A ground-state bootstrap for a spin-½ chain with XXX, ZXZ, XZ and ZX terms

Each site n ∈ ℤ has a spin ½, with Pauli matrices Xₙ, Yₙ, Zₙ, and

H = Σₙ [XₙXₙ₊₁Xₙ₊₂ − 0.5 ZₙXₙ₊₁Zₙ₊₂ + 0.25 (XₙZₙ₊₁ + ZₙXₙ₊₁)].

Without a trial state, bound ⟨XₙZₙ₊₁⟩ and the energy per site, e, in every translation-invariant ground state.

Bounds are rounded outwards (lower ones down, upper ones up). Widths and percentages come from the printed bounds.

A ground state is stationary and no local operator A can lower its energy, so ⟨[H, A]⟩ = 0 and ⟨A†[H, A]⟩ ≥ 0. Here

[H, Xₙ] = 2i(0.25Xₙ₋₁Yₙ + 0.25YₙXₙ₊₁ − 0.5Zₙ₋₂Xₙ₋₁Yₙ − 0.5YₙXₙ₊₁Zₙ₊₂),
[H, Yₙ] = 2i(−0.25Xₙ₋₁Xₙ + 0.25Zₙ₋₁Zₙ − 0.25XₙXₙ₊₁ + 0.25ZₙZₙ₊₁ + Xₙ₋₂Xₙ₋₁Zₙ + 0.5Zₙ₋₂Xₙ₋₁Xₙ + Xₙ₋₁ZₙXₙ₊₁ − 0.5Zₙ₋₁ZₙZₙ₊₁ + 0.5XₙXₙ₊₁Zₙ₊₂ + ZₙXₙ₊₁Xₙ₊₂),
[H, Zₙ] = 2i(−0.25Zₙ₋₁Yₙ − 0.25YₙZₙ₊₁ − Xₙ₋₂Xₙ₋₁Yₙ − Xₙ₋₁YₙXₙ₊₁ + 0.5Zₙ₋₁YₙZₙ₊₁ − YₙXₙ₊₁Xₙ₊₂).

A semidefinite program over locally translation-invariant density matrices on four spins gives only ⟨XₙZₙ₊₁⟩ ≥ −0.708. Each line adds one equation, or the real part of one inequality, rescaled and with its strings translated to the origin. It was picked for its gain and brevity, from up to 12 violated ones tried at that step. Its value at the previous optimum and the program's new bound follow.
- A = 2X₂ − iY₂ − X₁X₂: ⟨4X₁ − Y₁Y₂ − X₁X₃ + 4Z₁Z₃ + 6X₁X₂X₃ − 2X₁Z₂X₃ + 2Y₁Y₂Z₃ − 15Z₁X₂Z₃ + 2X₁X₃Z₄ + 4X₁Z₂X₃Z₄⟩ ≤ 1 (was 4.00), and now ⟨XₙZₙ₊₁⟩ ≥ −0.700.
- A = Y₁X₂: ⟨X₁ − 4X₁Z₂ − 2X₁Z₃ − 4Z₁X₃ + X₁X₂X₃ − Y₁Y₂X₃ − Z₁Z₂X₃ − 4X₁X₂Z₃X₄ + 2Y₁Y₂X₃Z₄ − 2Z₁X₂X₃X₄⟩ = 0 (was 4.11), and now ⟨XₙZₙ₊₁⟩ ≥ −0.687.
- A = Y₁Z₂: ⟨Z₁ − 2Z₁Z₂ − X₁X₂Z₃ − Y₁Y₂Z₃ + Z₁Z₂Z₃ + 4X₁X₂Z₃Z₄ − 4Y₁Y₂X₃X₄ + 2Z₁X₂X₃Z₄⟩ = 0 (was 1.85), and now ⟨XₙZₙ₊₁⟩ ≥ −0.682.
- A = Y₁: ⟨X₁X₂ − Z₁Z₂ − 3X₁X₂Z₃ − 2X₁Z₂X₃ − 3Z₁X₂X₃ + Z₁Z₂Z₃⟩ = 0 (was 0.30), and now ⟨XₙZₙ₊₁⟩ ≥ −0.680.

Starting afresh from ⟨XₙZₙ₊₁⟩ ≤ 0.708:
- A = Y₁Z₂: ⟨3X₁Z₂ + Z₁X₂ + 8X₁X₂X₃ − 4Z₁X₂Z₃⟩ ≤ 0 (was 2.12), and now ⟨XₙZₙ₊₁⟩ ≤ 0.697.
- A = Y₁X₂: ⟨X₁ − 4X₁Z₂ − 2X₁Z₃ − 4Z₁X₃ + X₁X₂X₃ − Y₁Y₂X₃ − Z₁Z₂X₃ − 4X₁X₂Z₃X₄ + 2Y₁Y₂X₃Z₄ − 2Z₁X₂X₃X₄⟩ = 0 (was −3.48), and now ⟨XₙZₙ₊₁⟩ ≤ 0.667.
- A = 3Y₁Z₂ − Z₁Y₂: ⟨14X₁Z₂ + 6Z₁X₂ − 3X₁Z₃ − 3Z₁X₃ + 40X₁X₂X₃ − 20Z₁X₂Z₃ − 12X₁X₂X₄ − 12X₁X₃X₄⟩ ≤ 0 (was 4.14), and now ⟨XₙZₙ₊₁⟩ ≤ 0.655.
- A = 2X₂ − X₁X₂: ⟨2Z₁ − 3X₁Z₂ − 3Z₁X₂ − 4Z₁Z₃ + 2X₁Z₂X₃ + 12Z₁X₂Z₃ − 4X₁Z₂X₃Z₄⟩ ≥ 0 (was −2.34), and now ⟨XₙZₙ₊₁⟩ ≤ 0.646.

Starting afresh from e ≤ 1.149:
- A = 2Y₁ − iZ₁: ⟨8Z₁ + 32X₁X₂ + 9X₁Z₂ + 9Z₁X₂ + 16X₁X₃ − 8Z₁Z₃ + 60X₁X₂X₃ − 26Z₁X₂Z₃⟩ ≤ 0 (was 107.64), and now e ≤ 0.435.
- A = 2Y₁ + iZ₁: ⟨8Z₁ + 32X₁X₂ − 9X₁Z₂ − 9Z₁X₂ + 16X₁X₃ − 8Z₁Z₃ − 60X₁X₂X₃ + 26Z₁X₂Z₃⟩ ≥ 0 (was −46.22), and now e ≤ 0.140.
- A = 2X₁ + X₂ − 2X₁X₂: ⟨12Z₁ − 13X₁Z₂ − 13Z₁X₂ − 24Z₁Z₃ + 12X₁Z₂X₃ + 52Z₁X₂Z₃ − 8X₁Z₂X₃Z₄ − 16Z₁X₂Z₃X₄⟩ ≥ 0 (was −65.17), and now e ≤ 0.087.

The state may be averaged over complex conjugation and over the Pauli strings that commute with H, which settles many equations. With the remaining ones that fit the window (for single strings A within it), and the inequalities of all A on k adjacent spins, the bounds are as follows. Widths are those of e, relative to the estimate |e| ≈ 1.06 from the trial state below.

spins | k | equations | ⟨XₙZₙ₊₁⟩ | e | width / |e| | time
3 | 1 | 1 | −0.707 to 0.707 | −1.536 to 0.033 | 148% | 0.06 s
4 | 2 | 5 | −0.641 to 0.589 | −1.149 to 0.001 | 108% | 0.1 s
5 | 3 | 22 | −0.529 to 0.382 | −1.0812 to −0.354 | 69% | 2 s
6 | 3 | 92 | −0.485 to 0.313 | −1.073 to −0.362 | 67% | 20 s

A matrix-product state of bond dimension 32 has ⟨XₙZₙ₊₁⟩ = −0.1123 and proves e ≤ −1.06. On five spins:

conditions | ⟨XₙZₙ₊₁⟩
equations only | −0.611 to 0.611
equations, k = 1 | −0.611 to 0.579
equations, k = 2 | −0.586 to 0.524
equations, k = 3 | −0.529 to 0.382
e ≤ −1.06 only | −0.220 to 0.082
equations, k = 3, e ≤ −1.06 | −0.168 to −0.033

The interval from commutators, of width 0.911, is 3.0 times wider than the one from the trial energy, of width 0.302. On five spins positivity alone gives e ≥ −1.0915, and commutators raise that to −1.0812, closing about 33% of its gap to −1.06. Without a trial state, the best bounds are −0.485 ≤ ⟨XₙZₙ₊₁⟩ ≤ 0.313 and −1.073 ≤ e ≤ −0.362. They come from the first table's row for six spins. The programs' certificates are not printed.